Quantum Max Cut on a graph with 6 vertices and 10 edges, with weights

On 6 qubits, hᵢⱼ = (1 − SWAPᵢⱼ)/2 projects on a singlet. Bound the top eigenvalue λ of Σ w hᵢⱼ over the 10 edges:
w = 2 on 1–2, 1–6, 2–4, 3–4, 4–5, 4–6
w = 1 on 2–3, 2–5, 3–6, 5–6

Bounds are rounded outwards (lower ones down, upper ones up). Percentages come from the printed bounds, and the share of λ that the matching achieves is rounded down.

Any state's score bounds λ from below. A maximum cut, {1,3,4,5} | {2,6}, misses 3–4, 4–5, and scores 12/2 as a product state. Singlets on the matching 1–6, 2–3, 4–5 leave 1/4 on the other edges, and score 5 + 11/4 = 7.75.

From above, a star of d edges has Σh ≤ (d+1)/2, so the positive parts of 2⟨h⟩ − 1 form a fractional matching. Its dual, yᵢ + yⱼ ≥ w with y = 2 on {4} and 1 on {1,2,6} (0 elsewhere), gives λ ≤ (16 + 5)/2 = 10.5.

Squares of Hermitian operators are nonnegative, and expand by h² = h and {hᵢⱼ, hᵢₖ} = (hᵢⱼ + hᵢₖ − hⱼₖ)/2. Images are under the 4 symmetries generated by (3 5) and (2 6).
  (3 − 2(h₁₂ + h₁₆))² = 9 − 6(h₁₂ + h₁₆) − 2h₂₆, weight 2
  (3 − 2(h₂₃ + h₂₄ + h₃₄))² = 9 − 6(h₂₃ + h₂₄ + h₃₄), weight 1, 4 images
The weighted sum is ≥ 0, with constant 2×9 + 4×9 = 54. Dropping non-edges, each coefficient of −h should reach 6w:
  1–2, 1–6: 2×6 = 12
  2–3, 2–5, 3–6, 5–6: 6
  2–4, 4–6: 2×6 = 12
  3–4, 4–5: 2×6 = 12
So λ ≤ 54/6 = 9.

Diagonalization certifies 8.73205 ≤ λ ≤ 8.73206. Measured from the lower end, the stars are 20% off and these squares 3.1%. At level k of a hierarchy, a semidefinite program finds the best sum of squares of degree-k polynomials in Paulis or swaps:
  Pauli level 1 (8 moments): λ ≤ 11.5001, 32% off
  swap level 1 (25 moments): λ ≤ 8.8116, 0.91% off
  Pauli level 2 (25 moments): λ ≤ 8.73206, <0.001% off
  swap level 2 (31 moments, 0.1 s): λ ≤ 8.73206, <0.001% off

Uncertified ⟨h⟩ at swap level 1 (in brackets, the top eigenstate), for one edge of each symmetry class: 0.74 (0.74) on 1–2, 0.46 (0.55) on 2–3, 0.37 (0.16) on 2–4, 0.62 (0.74) on 3–4. The relaxation puts 4.094 on the 10 pairs within {1,2,3,4,6}, where a total spin ≥ 1/2 allows (5 − 1)(5 + 3)/8 = 4. That constraint with its symmetry images gives 8.73206, closing over 99% of the gap.

Total spin 3 scores 0. For each lower total spin S, the top eigenvalue, and its bound from swap level 1 with ⟨hS²⟩ = S(S+1)⟨h⟩ imposed:
  S = 2, irrep [5,1], dimension 6 − 1 = 5: x/2 ≈ 5.303, where x² − 14x + 36 = 0; bound 5.303
  S = 1, irrep [4,2], dimension 15 − 6 = 9: x/2 ≈ 8.256, where x⁴ − 50x³ + 916x² − 7264x + 20960 = 0; bound 8.262
  S = 0, irrep [3,3], dimension 20 − 15 = 5: x/2 ≈ 8.732, where x² − 28x + 184 = 0; bound 8.733
Only S = 0 has a bound reaching λ.

By the printed squares alone, the matching achieves 7.75/9 ≥ 86.1% of λ.